A two-dimensional donor in a disc with a magnetic field, a flux line and a Neumann wall: local-energy bounds

In effective atomic units, H = ½(−i∇ + A)² − 1/r acts in the 2D continuum region r < 4, with ∂ψ/∂r = 0 at r = 4. The vector potential A_φ = 0.125r + (1/3)/r describes a uniform field B = 0.25 and a line of 1/3 flux quanta at the centre. States go as e^(imφ). The wave function is regular at r = 0. Bound E, the lowest level with m = −1, from both sides. Levels are counted within that sector.

Bounds are rounded outwards (lower ones down, upper ones up). Gaps come from the printed numbers.

Here ½(m/r + A_φ)² = (2/9)/r² − 1/12 + 0.0078125r², so the kinetic energy has angular momentum 2/3.

Put r = 4x and write the radial function as r^(2/3) f(x). On 0 < x < 1,
  Hf = [−3x f″ − 7f′ − (24 + 8x − 12x³)f]/(96x).
The boundary condition is f′(1) = −(2/3)f(1). If f > 0 inside, E lies between the extremes of the local energy e = Hf/f (Barta). For e to stay finite, f needs f′(0) = −(24/7)f(0) (the cusp).

For f = a₀ + a₁x + a₂x² that means 24a₀ + 7a₁ = 0 and 2a₀ + 5a₁ + 8a₂ = 0, so f = 28 − 96x + 53x². It has a zero between 0 and 1/2, since f(1/2) = −27/4, and gives no bound.

Degree 4 allows:
  f = 35 − 120x + 183x² − 132x³ + 37x⁴,
  f′ = −120 + 366x − 396x² + 148x³,
  f″ = 366 − 792x + 444x²,
  96x·Hf = −1060x + 1716x² − 244x³ − 1272x⁴ + 1900x⁵ − 1584x⁶ + 444x⁷,
  e = (−265 + 429x − 61x² − 318x³ + 475x⁴ − 396x⁵ + 111x⁶)/(840 − 2880x + 4392x² − 3168x³ + 888x⁴).
Expand both polynomials in x^j(1 − x)^(6 − j):
j | numerator | denominator | ratio
0 | −265 | 840 | −0.315
1 | −1161 | 2160 | −0.538
2 | −1891 | 2592 | −0.730
3 | −1572 | 2400 | −0.655
4 | −530 | 1536 | −0.345
5 | −89 | 480 | −0.185
6 | −25 | 72 | −0.347
The denominators are positive, so f has no other zero and e is a weighted mean of the ratios. Rows 2 and 5 prove −0.730 ≤ E ≤ −0.185. Subdivision sharpens that to −0.554 ≤ E ≤ −0.296, with e least near x = 0.46.

Degree 6 does better:
  f = 49 − 168x + 285x² − 300x³ + 204x⁴ − 82x⁵ + 15x⁶,
  f′ = −168 + 570x − 900x² + 816x³ − 410x⁴ + 90x⁵,
  f″ = 570 − 1800x + 2448x² − 1640x³ + 450x⁴,
  96x·Hf = −2060x + 6204x² − 7548x³ + 3278x⁴ + 1776x⁵ − 3304x⁶ + 2328x⁷ − 984x⁸ + 180x⁹,
  e = (−1030 + 3102x − 3774x² + 1639x³ + 888x⁴ − 1652x⁵ + 1164x⁶ − 492x⁷ + 90x⁸)/(2352 − 8064x + 13680x² − 14400x³ + 9792x⁴ − 3936x⁵ + 720x⁶).
Expand both polynomials in x^j(1 − x)^(8 − j):
j | numerator | denominator | ratio
0 | −1030 | 2352 | −0.4379
1 | −5138 | 10752 | −0.4779
2 | −10900 | 23088 | −0.4721
3 | −13543 | 30048 | −0.4507
4 | −11057 | 25392 | −0.4355
5 | −6300 | 14304 | −0.4404
6 | −2382 | 5376 | −0.4431
7 | −543 | 1248 | −0.4351
8 | −65 | 144 | −0.4514
Rows 1 and 7, rounded outwards, prove −0.4779 ≤ E ≤ −0.4350. Subdivision sharpens that to −0.4626 ≤ E ≤ −0.4379, with e least near x = 0.27.

The next level in the sector is Δ ≈ 0.465 higher. Polynomials fitted to flatten e about a numerical solution's energy, checked exactly, give:
degree | lower | upper | gap/Δ | seconds
4 | −0.53 | −0.32 | 0.45 | 0.008
6 | −0.4567 | −0.4481 | 0.018 | 0.01
8 | −0.45268 | −0.45248 | 4.3e-4 | 0.01
10 | −0.4525848 | −0.4525816 | 6.9e-6 | 0.02
13 | −0.4525831886 | −0.4525831839 | 1.0e-8 | 0.03

At E ≈ −0.4526 the eigenfunction's series begins 1 − 3.43x + 5.89x² − 6.74x³ + 5.98x⁴ − 4.46x⁵, and f/49 begins 1 − 3.43x + 5.82x² − 6.12x³ + 4.16x⁴ − 1.67x⁵. The printed f of degree 6 has ⟨r⟩ ≈ 2.001, against 1.974 for the eigenfunction (both uncertified). Its bounds are 0.053 Δ apart, while its mean energy is only 2.2e-4 Δ above E (from unrounded values).

The sector's lowest level of H + gr² is concave in g, with slope ⟨r²⟩. Local-energy bounds put it above −0.447816 at g = 0.001, above −0.457425 at g = −0.001 and below −0.452583 at g = 0. The two chords give 4.767 ≤ ⟨r²⟩ ≤ 4.842.